Building a superpotential for the exponential-cosine screened Coulomb potential, one function at a time

In the continuum in three dimensions, H = −½∇² + V(r) in atomic units, with V(r) = −e^(−0.1r) cos(0.1r)/r. Bound the lowest level E with ℓ = 0 and with ℓ = 1 by factorizing H. Errors are relative to the binding energy.

Bounds are rounded outwards (lower ones down, upper ones up). Errors come from the printed numbers, unless stated otherwise.

For ℓ = 0 and any φ(r), let A = d/dr − 1/r + φ. On reduced radial functions H = ½A†A + L, where L = V + ½(φ′ + 2φ/r − φ²), so E ≥ inf L (Barta), as A†A ≥ 0. If the solution of Au = 0 has a finite norm and energy, it gives the upper bound ⟨L⟩. Maximizing inf L is a convex problem. Of 27 candidate terms, each step adds the one that does best and can be rounded and proved in interval arithmetic, with near ties going to the shorter formula. A few of the others, picked by rank, are compared with it, using unrounded and uncertified optima. The tables give each step's bounds, L at a few radii, and the time to round and prove the lower bound. Errors are measured from the middle of the node count's interval.

1. Alone, 1/(5 + r) leaves an error of 21%. Using a constant instead would make it 1.2 times as large, and using e^(−0.2r) instead would make it 1.2 times as large. With φ = 6/(5 + r), L = −cos(0.1r)e^(−0.1r)/r + 6/(r(5 + r)) − 21/(5 + r)² ≥ −0.485, tightest at r ≈ 0.92. Here u = r (5 + r)⁻⁶.
2. Adding r/(25 + r²) removes 95% of the error. That gain would be 99% as large with r e^(−0.2r), 90% with e^(−0.5r) and under 1% with 1/r. With φ = 5.1/(5 + r) + 3.897r/(25 + r²), L = −cos(0.1r)e^(−0.1r)/r + 5.1/(r(5 + r)) + 5.8455/(25 + r²) − 15.555/(5 + r)² − 19.8747r/((5 + r)(25 + r²)) − 11.4903045r²/(25 + r²)² ≥ −0.4049, tightest at r ≈ 0.59 and 2.5. Here u = r (5 + r)^(−5.1) (25 + r²)^(−1.9485).
3. Adding a constant removes 88% of the error. That gain would be 69% as large with r/(1 + r²), 54% with r/√(0.25 + r²) and under 1% with 1/r. With φ = 0.54/(5 + r) + 0.37r/(25 + r²) + 0.89546, L = 0.89546/r − 0.4009243058 − cos(0.1r)e^(−0.1r)/r + 0.54/(r(5 + r)) − 0.4835484/(5 + r) + 0.555/(25 + r²) − 0.3313202r/(25 + r²) − 0.4158/(5 + r)² − 0.1998r/((5 + r)(25 + r²)) − 0.43845r²/(25 + r²)² ≥ −0.40136, tightest at r ≈ 0.77 and 2.7.
4. Adding r/(1 + r²) removes 76% of the error. That gain would be 99% as large with r e^(−r). With φ = 0.523/(5 + r) + 0.372r/(25 + r²) + 0.89553 + 0.00412r/(1 + r²), φ′ = −0.523/(5 + r)² − 0.372(5 + r)(r − 5)/(25 + r²)² − 0.00412(1 + r)(r − 1)/(1 + r²)² and L ≥ −0.401, tightest at r ≈ 0.16, 0.88, 2.6 and ∞.

A validated node count gives −0.400884775 < E < −0.400884774.
step | lower | error | upper | error | L(0.2) | L(0.67) | L(1.3) | L(2.4) | L(5) | time
1 | −0.485 | 21% | −0.386 | 3.7% | 0.093 | −0.466 | −0.466 | −0.364 | −0.196 | 9 ms
2 | −0.4049 | 1.0% | −0.400794 | 0.023% | −0.3692 | −0.4046 | −0.4009 | −0.4047 | −0.3567 | 30 ms
3 | −0.40136 | 0.12% | −0.40088433 | 0.00011% | −0.39359 | −0.40131 | −0.40109 | −0.40130 | −0.39842 | 50 ms
4 | −0.401 | 0.029% | −0.40088450 | 0.000068% | −0.40097 | −0.40095 | −0.40092 | −0.40098 | −0.39790 | 0.1 s

Refitting without one term multiplies the final unrounded error by 950 (1/(5 + r)), 60 (r/(25 + r²)), 14 (a constant) and 4.4 (r/(1 + r²)). At step 4 the dual optimum (uncertified), the lowest-energy distribution that these terms can't rule out, puts probabilities 0.028, 0.593 and 0.379 at r ≈ 0.158, 0.883 and 2.55. Its ⟨r⟩ ≈ 1.49 and ⟨V⟩ ≈ −0.898 compare with the true 1.50 and −0.899.

For ℓ = 1, L = V + ½(φ′ + 4φ/r − φ²).

1. Alone, 1/(20 + r) leaves an error of 23%. Using e^(−0.05r) instead would make it 1.3 times as large, and using 1/√r instead would make it 4.7 times as large. With φ = 12/(20 + r), L = −cos(0.1r)e^(−0.1r)/r + 24/(r(20 + r)) − 78/(20 + r)² ≥ −0.04, tightest at r ≈ 4.3. Here u = r² (20 + r)⁻¹².
2. Adding r/(100 + r²) removes 92% of the error. That gain would be 96% as large with e^(−0.1r). With φ = 10.08/(20 + r) + 1.75r/(100 + r²), L = −cos(0.1r)e^(−0.1r)/r + 20.16/(r(20 + r)) + 4.375/(100 + r²) − 55.8432/(20 + r)² − 17.64r/((20 + r)(100 + r²)) − 3.28125r²/(100 + r²)² ≥ −0.03304, tightest at r ≈ 1.6 and 5.6. Here u = r² (100 + r²)^(−0.875) (20 + r)^(−10.08).
3. Adding a constant removes 81% of the error. That gain would be about as large with e^(−0.1r). With φ = 6.83/(20 + r) + 0.94r/(100 + r²) + 0.16483, L = 0.32966/r − 0.01358446445 − cos(0.1r)e^(−0.1r)/r + 13.66/(r(20 + r)) − 1.1257889/(20 + r) + 2.35/(100 + r²) − 0.1549402r/(100 + r²) − 26.73945/(20 + r)² − 6.4202r/((20 + r)(100 + r²)) − 1.3818r²/(100 + r²)² ≥ −0.03258, tightest at r ≈ 2.7 and 6.8.

A validated node count gives −0.032468806 < E < −0.032468805.
step | lower | error | upper | error | L(1) | L(2.9) | L(5) | L(7.9) | L(10) | time
1 | −0.04 | 23% | −0.03199 | 1.5% | 0.0657 | −0.0346 | −0.0393 | −0.0318 | −0.0265 | 9 ms
2 | −0.03304 | 1.8% | −0.032433 | 0.11% | −0.03227 | −0.03276 | −0.03300 | −0.03229 | −0.03045 | 30 ms
3 | −0.03258 | 0.34% | −0.03246858 | 0.00069% | −0.02944 | −0.03257 | −0.03252 | −0.03255 | −0.03235 | 60 ms

At step 3 the dual optimum (uncertified), the lowest-energy distribution that these terms can't rule out, puts probabilities 0.3914, 0.5961 and 0.0125 at r ≈ 2.62, 6.89 and 27.0. Its ⟨r⟩ ≈ 5.47 and ⟨V⟩ ≈ −0.145 compare with the true 5.39 and −0.144.

These factorizations alone put the excitation energy between 0.36830 and 0.36854.